Spectral gap of a quantum graph with 14 vertices and 22 wires

The wires are AD, BE, CF, CN, DG, EM, FM, GI, IK of length 1; AB, AC, AH, BJ, DE, EH, FI, FK, GH, GJ, HL, JL, LM of length 2. The Hamiltonian is −d²/dx², with ψ continuous and outgoing slopes that add up to zero at each vertex, so λ₁ = 0. Bound the gap λ₂. Does an extra wire raise it or lower it?

Bounds are rounded outwards (lower ones down, upper ones up). Percentages and ratios come from the printed bounds.

Cutting CN disconnects the graph, so rearrangement compares it only with an interval of the same length 35 (Nicaise): λ₂ ≥ π²/1225 ≥ 0.00805.

From above, take ψ linear on each wire, with A = −1, B = −5, C = 10, D = −1, E = −3, F = 9, G = 0, H = −5, I = 8, J = −7, K = 11, L = −7, M = 1, N = 11.

wire | ℓ | ∫ψ′² | ∫ψ | ∫ψ²
AB | 2 | 8 | −6 | 62/3
AC | 2 | 121/2 | 9 | 182/3
AD | 1 | 0 | −1 | 1
AH | 2 | 8 | −6 | 62/3
BE | 1 | 4 | −4 | 49/3
BJ | 2 | 2 | −12 | 218/3
CF | 1 | 1 | 19/2 | 271/3
CN | 1 | 1 | 21/2 | 331/3
DE | 2 | 2 | −4 | 26/3
DG | 1 | 1 | −1/2 | 1/3
EH | 2 | 2 | −8 | 98/3
EM | 1 | 16 | −1 | 7/3
FI | 2 | 1/2 | 17 | 434/3
FK | 2 | 2 | 20 | 602/3
FM | 1 | 64 | 5 | 91/3
GH | 2 | 25/2 | −5 | 50/3
GI | 1 | 64 | 4 | 64/3
GJ | 2 | 49/2 | −7 | 98/3
HL | 2 | 2 | −12 | 218/3
IK | 1 | 9 | 19/2 | 91
JL | 2 | 0 | −14 | 98
LM | 2 | 32 | −6 | 86/3
all | 35 | 316 | −2 | 3520/3

With its mean removed, λ₂ ≤ 316/(3520/3 − (−2)²/35) = 8295/30797 ≤ 0.2694.

On all such functions, ∫ψ′² − 0.24∫ψ² has the diagonal (1.94, 1.6, 2.18, 2.18, 2.52, 2.52, 2.52, 1.36, 2.18, 1.02, 1.26, 1.02, 2.18, 0.92) and the off-diagonals −1.04 for ℓ = 1 and −0.58 for ℓ = 2. Of its pivots 1.94, 1.43, 1.99, 1.49, 1.29, 1.93, 1.52, −0.757, 2.57, 1.75, 0.466, 0.881, 1.84, 0.179, one is negative, so these functions' gap exceeds 0.24. The rest of a general ψ vanishes at the vertices, adds its energy without a cross term, and costs at least π²/4. By Cauchy–Schwarz, 1/λ₂ ≤ 1/0.24 + 4/π², so λ₂ ≥ 0.2187. Dividing the wires into equal elements, the same two arguments give:

length | nodes | lower | upper | width/upper | time
1 | 27 | 0.2502 | 0.2568 | 2.6% | 2 ms
1/2 | 62 | 0.2511 | 0.2528 | 0.67% | 3 ms
1/4 | 132 | 0.25140 | 0.25181 | 0.16% | 10 ms
1/8 | 272 | 0.25146 | 0.25157 | 0.044% | 50 ms

On a wire of length ℓ, a solution of energy k² is fixed by its end values, which allows an exact count. The number of levels below k² is Σ⌊kℓ/π⌋ plus the number of negative Gaussian pivots of the vertex matrix with diagonal Σ cot kℓ and off-diagonals −1/sin kℓ.

Here every kℓ is below π, so only the pivots count.

k | pivots, A to N | count
0.50147 | 3.74, 2.72, 3.86, 2.82, 2.23, 3.67, 2.57, −3.81, 4.17, 2.73, 0.667, 1.36, 3.22, 0.00014 | 1
0.50148 | 3.74, 2.72, 3.86, 2.82, 2.23, 3.67, 2.57, −3.81, 4.17, 2.73, 0.667, 1.36, 3.22, −8.2×10⁻⁵ | 2

The count alone gives 0.251472 ≤ λ₂ ≤ 0.251483, and its lower bound is 31 times the first one.

An extra wire adds both a connection and some length. The same count is repeated for four of the 91 pairs of vertices, starting where the trial ψ differs most.

added | ℓ | trial ψ at its vertices | new λ₂ ≥ | new λ₂ ≤ | change of midpoint
JK | 1 | −7, 11 | 0.34124 | 0.34125 | +36%
JK | 3 | −7, 11 | 0.28793 | 0.28794 | +14%
JK | 8 | −7, 11 | 0.12635 | 0.12636 | −50%
DN | 1 | −1, 11 | 0.27624 | 0.27625 | +9.8%
DN | 3 | −1, 11 | 0.25067 | 0.25068 | −0.32%
DN | 8 | −1, 11 | 0.11138 | 0.11139 | −56%
DJ | 1 | −1, −7 | 0.25712 | 0.25713 | +2.2%
DJ | 3 | −1, −7 | 0.24342 | 0.24343 | −3.2%
DJ | 8 | −1, −7 | 0.13484 | 0.13485 | −46%
HJ | 1 | −5, −7 | 0.24631 | 0.24632 | −2.1%
HJ | 3 | −5, −7 | 0.22920 | 0.22921 | −8.9%
HJ | 8 | −5, −7 | 0.13079 | 0.13080 | −48%

Among these, the largest rise is 36%, for JK of length 1, and the largest fall is 56%, for DN of length 8.